Counting the bound states of a well between two plateaus

(a) A particle on the line has H = −d²/dx² + V with V = 4 tanh⁴x − 4 tanh³x + 8 tanh²x (ħ²/2m = 1). How many levels E₀ < E₁ < … lie below the continuum? Also enclose the highest of them.
(b) As in (a), with V = 4 tanh⁴x − 9 tanh³x + 8 tanh²x.

Bounds are rounded outwards (lower ones down, upper ones up). Gaps and percentages come from the rounded numbers as printed.

(a) Put t = tanh x ∈ (−1, 1), so that t′ = 1 − t² and V = 4t⁴ − 4t³ + 8t², which tends to 16 on the left and 8 on the right. The continuum starts at 8, which is also the min–max value of any level that doesn't exist.

The Rosen–Morse potential V₀ = 12t² − 2t has levels eₙ = 12 − (3 − n)² − 1/(3 − n)² while 3 − n > 1, and a continuum from 10. Since
  V − V₀ + 2 = 4t⁴ − 4t³ − 4t² + 2t + 2 = (1 − t)[4(t + 1/2)²(1 − t) + (t + 1)] ≥ 0
min–max gives E₂ ≥ 10 − 2 = 8. So there are at most two levels.

Take φ = e^(x/2) (sech x)^(3/2) and the orthogonal χ = (t − 1/3)φ. Matrix elements are taken as (g, Hh) = ∫(g′h′ + Vgh). Averaging over the normalized φ², (n + 3)⟨tⁿ⁺¹⟩ = n⟨tⁿ⁻¹⟩ + ⟨tⁿ⟩, so ⟨t⟩ = 1/3, ⟨t²⟩ = 1/3, ⟨t³⟩ = 1/5, ⟨t⁴⟩ = 1/5, ⟨t⁵⟩ = 1/7 and ⟨t⁶⟩ = 1/7. Then
  (φ, Hφ) = ⟨4t⁴ − 4t³ + 41t²/4 − 3t/2 + 1/4⟩ = 4/5 − 4/5 + 41/12 − 1/2 + 1/4 = 19/6
  (φ, Hχ) = ⟨4t⁵ − 16t⁴/3 + 157t³/12 − 65t²/12 − 3t/4 + 5/12⟩ = 4/7 − 16/15 + 157/60 − 65/36 − 1/4 + 5/12 = 152/315
  (χ, Hχ) = ⟨4t⁶ − 20t⁵/3 + 625t⁴/36 − 97t³/9 − 41t²/18 + 5t/3 + 25/36⟩ = 4/7 − 20/21 + 125/36 − 97/45 − 41/54 + 5/9 + 25/36 = 1348/945
  ‖χ‖² = ⟨t² − 2t/3 + 1/9⟩ = 1/3 − 2/9 + 1/9 = 2/9
The Ritz values solve (E − 19/6)(E − 674/105) = 11552/11025, so E₀ ≤ 671/140 − √((683/420)² + 11552/11025) < 2.88 and E₁ ≤ 671/140 + √((683/420)² + 11552/11025) < 6.72. That is below 8, so the count is exactly two.

The Rosen–Morse potential V₀ = 88t²/9 − 4t/3 has levels eₙ = 88/9 − (8/3 − n)² − (4/9)/(8/3 − n)² while 8/3 − n > √6/3, and a continuum from 76/9. Since
  V − V₀ + 27/50 = 4t⁴ − 4t³ − 16t²/9 + 4t/3 + 27/50 = 4(t² − t/2 − 7/20)² + (1/45)(t − 3/2)² ≥ 0
min–max gives E₁ ≥ 171/25 − 27/50 = 63/10.

So 6.30 ≤ E₁ ≤ 6.72, a gap of 31% of its binding energy (1.36). Numerically (uncertified) E₁ ≈ 6.643. On the same scale the lower bound misses it by 25%, and the upper by 5.7%.

(b) Put t = tanh x ∈ (−1, 1), so that t′ = 1 − t² and V = 4t⁴ − 9t³ + 8t², which tends to 21 on the left and 3 on the right. The continuum starts at 3, which is also the min–max value of any level that doesn't exist.

The Rosen–Morse potential V₀ = 6t² − 2t has levels eₙ = 6 − (2 − n)² − 1/(2 − n)² while 2 − n > 1, and a continuum from 4. Since
  V − V₀ + 1 = 4t⁴ − 9t³ + 2t² + 2t + 1 = (1 − t)[(t + 1/4)²(7 − 4t) + (9/16 − t/4)] ≥ 0
min–max gives E₁ ≥ 4 − 1 = 3. So there is at most one level.

Take ψ = φ = e^(2x/3) sech²x, so that ψ′/φ = 2/3 − 2t. Averaging over the normalized φ², (n + 4)⟨tⁿ⁺¹⟩ = n⟨tⁿ⁻¹⟩ + (4/3)⟨tⁿ⟩, so ⟨t⟩ = 1/3, ⟨t²⟩ = 13/45, ⟨t³⟩ = 71/405 and ⟨t⁴⟩ = 191/1215. Then
  kinetic = ⟨4t² − 8t/3 + 4/9⟩ = 52/45 − 8/9 + 4/9 = 32/45
  potential = ⟨4t⁴ − 9t³ + 8t²⟩ = 764/1215 − 71/45 + 104/45 = 331/243
and E₀ ≤ 32/45 + 331/243 = 2519/1215 < 2.074. That is below 3, so the count is exactly one.

For real W(x), integrating ‖ψ′ + Wψ‖² by parts gives H = A†A + U, with A = d/dx + W and U = V + W′ − W². As A†A ≥ 0, E₀ ≥ inf U, and a number lies under U if the difference can be written with no negative term. With W = kt² + bt + a, U = (4 − k²)t⁴ − (2bk + 2k + 9)t³ + (−2ak − b² − b + 8)t² + (2k − 2ab)t + b − a², and inf U is largest near a = −0.515, b = 2.25 and k = −0.938. For W = −7t²/8 + 9t/4 − 1/2,
  W′ = 7t³/4 − 9t²/4 − 7t/4 + 9/4 and W² = 49t⁴/64 − 63t³/16 + 95t²/16 − 9t/4 + 1/4
  U = 207t⁴/64 − 53t³/16 − 3t²/16 + t/2 + 2
  U − 15/8 = 207t⁴/64 − 53t³/16 − 3t²/16 + t/2 + 1/8 = (207/64)(t² − 106t/207 − 1/6)² + (25/1296)(t − 27/20)² + 2767t²/119232 ≥ 0
so E₀ ≥ 15/8 = 1.875.

So 1.875 ≤ E₀ ≤ 2.074, a gap of 21% of its binding energy (0.968). Numerically (uncertified) E₀ ≈ 2.0318. On the same scale the lower bound misses it by 16%, and the upper by 4.4%.